Ising network of five spins with a mode that stretches one bond

With Pauli matrices X, Y, Z, and no cut-off on the quanta, whose energy is the unit,
H = h + a†a + gV(a + a†), g = 0.8,
h = 0.25(X₁ + X₂ + X₃ + X₄ + X₅) − 0.25(Z₁Z₂ + Z₂Z₃ + Z₂Z₄ + Z₂Z₅ + Z₄Z₅),
V = Z₂Z₄.
Enclose the lowest energy E.

Bounds are rounded outwards (lower ones down, upper ones up). Gaps come from the printed numbers.

h has the lowest level −1.660. With |A|² = A†A, dropping |a + gV|² leaves h − 0.64V² ≥ −2.300, where
V² = 1.
The bound ignores the commutators
C = [h, V] = −0.5i(Y₂Z₄ + Z₂Y₄),
D = [V, C] = −X₂ − X₄,
C†C = 0.5 + 0.5X₂X₄.

Eigenstates have ⟨[H, Va]⟩ = ⟨(C − V)a − gV²⟩ = 0. Adding cg times this and its adjoint turns the square into |a + g(1 − c)V − gcC|², and leaves h − g²[(1 + c²)V² − c(1 − c)D + c²C†C]. Its lowest level, a lower bound on E for any c, is at least −2.272 at c = 0.05, −2.255 at 0.1, −2.249 at 0.15, −2.252 at 0.2 and −2.264 at 0.25 (near the best of eleven values tried, 10 ms in all). For c = 0.15 the operator is
h − 0.6544V² + 0.0816D − 0.0144C†C = −0.6616 + 0.25(X₁ + X₃ + X₅) + 0.1684(X₂ + X₄) − 0.25(Z₁Z₂ + Z₂Z₃ + Z₂Z₄ + Z₂Z₅ + Z₄Z₅) − 0.0072X₂X₄.

The adiabatic bound works with the coordinate q = (a + a†)/2 instead. The zero-point energy of an oscillator of frequency κ gives a†a ≥ (1 − κ²)q² − (1 − κ)/2, and what is left can be minimized at each q. The lowest level of h + 1.6qV is concave in q, so it lies above its chords, and its slope is at most 1.6 in size. At q = −1, −0.8, …, 1 it is at least −3.153, −2.839, −2.528, −2.222, −1.927, −1.66, −1.492, −1.559, −1.792, −2.075, −2.374. With κ = 0.3 the worst piece is −1.583 + 1.57q + 0.91q² − 0.35, at q ≈ −0.863, so E ≥ −2.611. A finer and wider grid gives −2.610 at κ = 0.35, and a coherent state at q = −0.8 gives E ≤ −2.198.

Ritz gives −2.040 with 1 quantum, −2.164 with 2, −2.2098 with 4 and −2.2115145 with 8. From below, E ≥ x if every 32×32 pivot Fₙ = h + n − x − (n + 1)g²VFₙ₊₁⁻¹V is positive, where a completed square shows Fₙ ≥ n/2 for large n. With that and Ritz at 16 quanta, E is in [−2.2115148, −2.2115147] (50 ms). Relative to the shift from h's level (≈ 0.552) the gaps are 16% (square), 6.8% (commutator) and 72% (adiabatic).

uncertified means | h | D | C†C
lowest level at c = 0 | −1.66 | 1.07 | 0.72
at c = 0.15 | −1.65 | 0.79 | 0.67
Ritz state, with ⟨a†a⟩ ≈ 0.58 | −1.60 | 0.45 | 0.65

As g varies, with the lower bounds on the left:
g | square | commutator (c) | adiabatic (κ) | E | coherent state
0.2 | −1.700 | −1.696 (0.2) | −1.830 (0.82) | [−1.691, −1.690] | −1.683
0.4 | −1.820 | −1.805 (0.2) | −2.041 (0.65) | [−1.787, −1.786] | −1.768
0.6 | −2.020 | −1.988 (0.15) | −2.297 (0.45) | [−1.958, −1.957] | −1.938
0.8 | −2.300 | −2.249 (0.15) | −2.610 (0.35) | [−2.212, −2.211] | −2.198
1.2 | −3.100 | −3.016 (0.1) | −3.437 (0.15) | [−2.983, −2.982] | −2.978
1.6 | −4.220 | −4.119 (0.1) | −4.566 (0.1) | [−4.091, −4.090] | −4.088